Blume–Capel model on the maple-leaf lattice, with J₁, J₁′, J₁″, J₂ and D

The infinite maple-leaf lattice consists of the integer points (x, y) with x + 3y not divisible by 7, with metric R² = x² + xy + y². Each site has a spin S = 0 or ±1, and H = Σ J SᵢSⱼ + Σ D Sᵢ², counting each pair once, with couplings labelled by symmetry class.

class | R² | example | pairs per site
1 | 1 | (1,0) to (2,0) | 1
1′ | 1 | (1,0) to (0,1) | 1
1″ | 1 | (0,1) to (1,1) | 1/2
2 | 3 | (−1,0) to (0,1) | 1

Bound the ground-state energy per site, E₀, for (J₁, J₁′, J₁″, J₂, D) = (5, 1, −5, −2, 3), (12, 7, 9, 2, 6), (3, −1, −2, 1, 1) and (4, 1, 3, 3, 4).

With spatial averages Q = ⟨S²⟩ and C = ⟨SᵢSⱼ⟩, the energy per site is E = J₁C₁ + J₁′C₁′ + (1/2)J₁″C₁″ + J₂C₂ + DQ. An inequality that holds in every state of a small cluster can be averaged over all the cluster's symmetry images. That makes it a linear constraint on these moments in any configuration, periodic or not. Below, a, b, c, … are the values on a cluster's sites, in order, and brackets give the classes of their pairs. Each step adds a constraint that the last optimum violates, and minimizes E again. The steps were picked from a wider search, with the final certificate known.

For (5, 1, −5, −2, 3), E = 3Q + 5C₁ + C₁′ − (5/2)C₁″ − 2C₂. Term by term, E ≥ −21/2 at the moments (Q, C₁, C₁′, C₁″, C₂) = (0, −1, −1, 1, 1).
On the pair a (0,1), b (1,1) [in class 1″], the integer N = a−b has ⟨N⟩ = 0 and ⟨N²⟩ = 2Q − 2C₁″, so N(N−1) ≥ 0 gives L₁ = Q − C₁″ ≥ 0. It was −1 at the last optimum; now linear programming gives E ≥ −8 at (0, −1, −1, 0, 1).
On (−1,0), (0,1) [in class 2], (a−b)(a−b−1) ≥ 0 gives L₂ = Q − C₂ ≥ 0. It was −1; now E ≥ −15/2 at (1, −1, −1, 1, 1).
On the equilateral triangle a (1,0), b (2,0), c (1,1) [all pairs in class 1], ab + ac + bc ≥ −1 in all 3³ states, so L₃ = 1 + 3C₁ ≥ 0. It was −2; now E ≥ −25/6 at (1, −1/3, −1, 1, 1).
On (1,0), (0,1), (1,1) [ac in class 1; ab in 1′; bc in 1″], ab − ac − bc ≥ −1 in all 3³ states, so L₄ = 1 − C₁ + C₁′ − C₁″ ≥ 0. It was −2/3; now E ≥ −7/2 at (1, −1/3, −1/3, 1, 1).
The certificate is E + 7/2 = (3/2)L₁ + (3/2)L₂ + 2L₃ + L₄ + (1/2)(1 − C₂), in which no term is negative. From above, a search of periodic cells suggests S = +1 where x − 4y ≡ 1, 3, 4, 6, 12, 16 mod 21; otherwise S = −1 (18-site cell). Per cell SᵢSⱼ sums to −6 over 18, −6 over 18, 9 over 9 and 18 over 18 pairs, which matches the optimum, so E₀ = −7/2.
Relative to the ordering energy (a uniformly random configuration’s energy minus this one’s), 2 + 7/2 = 11/2, the gap went 127%, 82%, 73%, 12%, 0, and dropping one constraint reopens it to 18% (L₁), 21% (L₂), 73% (L₃) or 12% (L₄). For general couplings the multipliers are (−2J₁′ − J₁″)/2 on L₁, (2J₁′ + J₁″ + 2D)/2 on L₂, (J₁ + J₁′)/3 on L₃, J₁′ on L₄ and (−2J₁′ − J₁″ − 2J₂ − 2D)/2 on (1 − C₂). Varying D alone, the proof holds for 3/2 ≤ D ≤ 7/2.

For (12, 7, 9, 2, 6), E = 6Q + 12C₁ + 7C₁′ + (9/2)C₁″ + 2C₂. With L₁ to L₄, E ≥ −35/2 at (0, −1/3, −1, −1, −1).
On (1,0), (2,0) [in class 1], a² + ab ≥ 0 in all 3² states, so L₅ = Q + C₁ ≥ 0. It was −1/3; now E ≥ −31/2 at (1/3, −1/3, −1, −1, −1).
On the sites of L₁, a² + b² + 2ab ≥ 0 in all 3² states, so L₆ = Q + C₁″ ≥ 0. It was −2/3; now E ≥ −25/2 at (1/3, −1/3, −1, −1/3, −1).
On (1,−1), (−1,0), (0,1) [all pairs in class 2], ab + ac + bc ≥ −1 in all 3³ states, so L₇ = 1 + 3C₂ ≥ 0. It was −2; now E ≥ −67/6 at (1/3, −1/3, −1, −1/3, −1/3).
On a (1,0), b (2,0), c (0,1), d (1,1), e (2,1), f (0,2), add these lines, whose means follow the arrows:
  2d² + a² + b² + c² + e² + f² → 7Q
  3(ad + bd) + 2(ab + cf) → 10C₁
  3(de + df) + 2ac → 8C₁′
  3cd + 2be → 5C₁″
  2ef → 2C₂
Over 3⁶ states the least sum is −2, so L₈ = 2 + 7Q + 10C₁ + 8C₁′ + 5C₁″ + 2C₂ ≥ 0. It was −28/3; now E ≥ −19/6 at (1, −1/3, 0, −1, −1/3).
On the sites of L₈, add:
  3d² + a² + b² + c² + e² + f² → 8Q
  5bd + 4ad + 3(ab + cf) → 15C₁
  4(de + df) + 2ac → 10C₁′
  4cd + 3be → 7C₁″
  2ef → 2C₂
Over 3⁶ states the least sum is −4, so L₉ = 4 + 8Q + 15C₁ + 10C₁′ + 7C₁″ + 2C₂ ≥ 0. It was −2/3; now E ≥ −55/18 at (5/9, −1/3, 1/9, −5/9, −1/3).
The certificate is E + 55/18 = (17/18)L₃ + (1/9)L₇ + (2/3)L₈ + (1/6)L₉. Take S = 0 where 2x − y ≡ 1, 3, 11, 13, 22, 24, 32, 34 mod 42; S = −1 for 2, 6, 8, 12, 16, 18, 20, 25, 26, 30, 31, 36, 38, 40; otherwise S = +1 (36-site cell). Per cell SᵢSⱼ sums to −12 over 36, −8 over 36, −6 over 18 and −12 over 36 pairs, and the moments are (7/9, −1/3, −2/9, −1/3, −1/3), so E₀ = −55/18.
Relative to the ordering energy, 4 + 55/18 = 127/18, the gap went 205%, 176%, 134%, 115%, 1.6%, 0, and dropping one constraint reopens it to 20% (L₃), 3.1% (L₇), 6.3% (L₈) or 1.6% (L₉). The simpler choice of S = 0 where 2x − y ≡ 1, 3, 10, 11, 18, 20 mod 28; S = −1 for 2, 6, 8, 12, 16, 17, 22, 24, 26; otherwise S = +1 (24-site cell) has moments (3/4, −1/3, −1/4, −1/4, −1/3), so the certificate's nonzero term is L₉ = 1/12, and it lies (1/6)·(1/12) = 1/72 above the lower bound.

For (3, −1, −2, 1, 1), E = Q + 3C₁ − C₁′ − C₁″ + C₂. With L₁ to L₉, E ≥ −7/3 at (1/3, −1/3, 1, 1/3, −1/3).
On (1,0), (0,1) [in class 1′], (b−a)(b−a−1) ≥ 0 gives L₁₀ = Q − C₁′ ≥ 0. It was −2/3, but (1, −1/3, 1, 1, −1/3) still reaches −7/3.
On the sites of L₄, (a−2b+c)(a−2b+c−1) ≥ 0 gives L₁₁ = 3Q + C₁ − 2C₁′ − 2C₁″ ≥ 0. It was −4/3; now E ≥ −5/3 at (1, −1/3, 1, 1/3, −1/3).
On the sites of L₄, −ab + ac − bc ≥ −1 in all 3³ states, so L₁₂ = 1 + C₁ − C₁′ − C₁″ ≥ 0. It was −2/3; now E ≥ −13/9 at (5/9, −1/3, 5/9, 1/9, −1/3).
On (1,0), (−1,1), (0,1) [ac, bc in 1′; ab in 2], a² + c² + ab − 2ac − bc ≥ 0 in all 3³ states, so L₁₃ = 2Q − 3C₁′ + C₂ ≥ 0. It was −8/9, but (5/9, −1/3, 7/27, 11/27, −1/3) still reaches −13/9.
On the sites of L₄, b² + c² − ab + ac − 2bc ≥ 0 in all 3³ states, so L₁₄ = 2Q + C₁ − C₁′ − 2C₁″ ≥ 0. It was −8/27; now E ≥ −4/3 at (2/3, −1/3, 1/3, 1/3, −1/3).
On a (1,0), b (2,0), c (0,1), d (1,1), e (2,1), f (0,2), g (1,3), add:
  a² + b² + c² + d² + e² + f² → 6Q
  3(ad + bd) + 2(ab + cf) → 10C₁
  −2(ac + de + df) → −6C₁′
  −2be − 3cd → −5C₁″
  2ef + eg + fg → 4C₂
Over 3⁷ states the least sum is −3, so L₁₅ = 3 + 6Q + 10C₁ − 6C₁′ − 5C₁″ + 4C₂ ≥ 0. It was −4/3; now E ≥ −7/6 at (5/6, −1/3, 0, 2/3, −1/3).
The certificate is E + 7/6 = (1/2)L₃ + (1/6)L₇ + (1/8)L₁₂ + (1/8)L₁₄ + (1/8)L₁₅. Take S = 0 where 2x − y ≡ 1, 6 mod 14; S = +1 for 2, 5, 8, 13; otherwise S = −1 (12-site cell). Per cell SᵢSⱼ sums to −4 over 12, 0 over 12, 4 over 6 and −4 over 12 pairs, which matches the optimum, so E₀ = −7/6.
Relative to the ordering energy, 2/3 + 7/6 = 11/6, the gap went 64%, 64%, 27%, 15%, 15%, 9.1%, 0, and dropping one constraint reopens it to 31% (L₃), 14% (L₇), 1.3% (L₁₂), 1.3% (L₁₄) or 9.1% (L₁₅). As Q = 5/6 − (1/6)L₃ − (1/6)L₇ − (7/8)L₁₂ + (1/8)L₁₄ + (1/8)L₁₅, any configuration within ε of E₀ has 5/6 − 7ε ≤ Q ≤ 5/6 + ε.

For (4, 1, 3, 3, 4), E = 4Q + 4C₁ + C₁′ + (3/2)C₁″ + 3C₂. With L₁ to L₁₅, E ≥ −113/90 at (1/3, −1/3, 1/9, −11/45, −1/3).
On the sites of L₇, a² + b² + c² + 2ab + 2ac + 2bc ≥ 0 in all 3³ states, so L₁₆ = Q + 2C₂ ≥ 0. It was −1/3; now E ≥ −7/8 at (1/3, −1/3, 1/8, −1/3, −1/6).
On the sites of L₃, a² + b² + c² + 2ab + 2ac + 2bc ≥ 0 in all 3³ states, so L₁₇ = Q + 2C₁ ≥ 0. It was −1/3; now E ≥ −17/30 at (2/3, −1/3, 1/10, −2/3, −1/3).
On the sites of L₁₅, add:
  3(d² + e²) + 2b² + c² + f² → 10Q
  4bd + 3ad + 2(ab + cf) → 11C₁
  2(de + df) + ac → 5C₁′
  4(be + cd) → 8C₁″
  2ef + eg + fg → 4C₂
Over 3⁷ states the least sum is −2, so L₁₈ = 2 + 10Q + 11C₁ + 5C₁′ + 8C₁″ + 4C₂ ≥ 0. It was −7/6; now E ≥ −3/8 at (1/4, −1/8, −1/8, −1/4, −1/8).
On the sites of L₁₅, add:
  2(b² + d² + e²) + a² + c² + f² → 9Q
  3bd + 2(ab + ad + cf) → 9C₁
  2(de + df) + ac → 5C₁′
  3(be + cd) → 6C₁″
  2ef + eg + fg → 4C₂
Over 3⁷ states the least sum is −1, so L₁₉ = 1 + 9Q + 9C₁ + 5C₁′ + 6C₁″ + 4C₂ ≥ 0. It was −1/2; now E ≥ −7/20 at (1/2, −1/4, 3/20, −1/2, −1/4).
The certificate is E + 7/20 = (11/10)L₁₆ + (19/20)L₁₇ + (3/20)L₁₈ + (1/20)L₁₉. Take S = −1 where 2x − y ≡ 4, 6 mod 7; S = +1 for 1, 3; otherwise S = 0 (6-site cell). Per cell SᵢSⱼ sums to −2 over 6, 2 over 6, −2 over 3 and −2 over 6 pairs, and the moments are (2/3, −1/3, 1/3, −2/3, −1/3), so −7/20 ≤ E₀ ≤ −1/3. The gap, (1/20)·(1/3) = 1/60, comes from L₁₉ = 1/3. The search did not close it.
Relative to the ordering energy, 8/3 + 1/3 = 3, the gap went 31%, 18%, 7.8%, 1.4%, 0.56%, and dropping one constraint widens it to 17% (L₁₆), 9.7% (L₁₇), 2.2% (L₁₈) or 1.4% (L₁₉).

The searches whose results were kept took 0.4 s.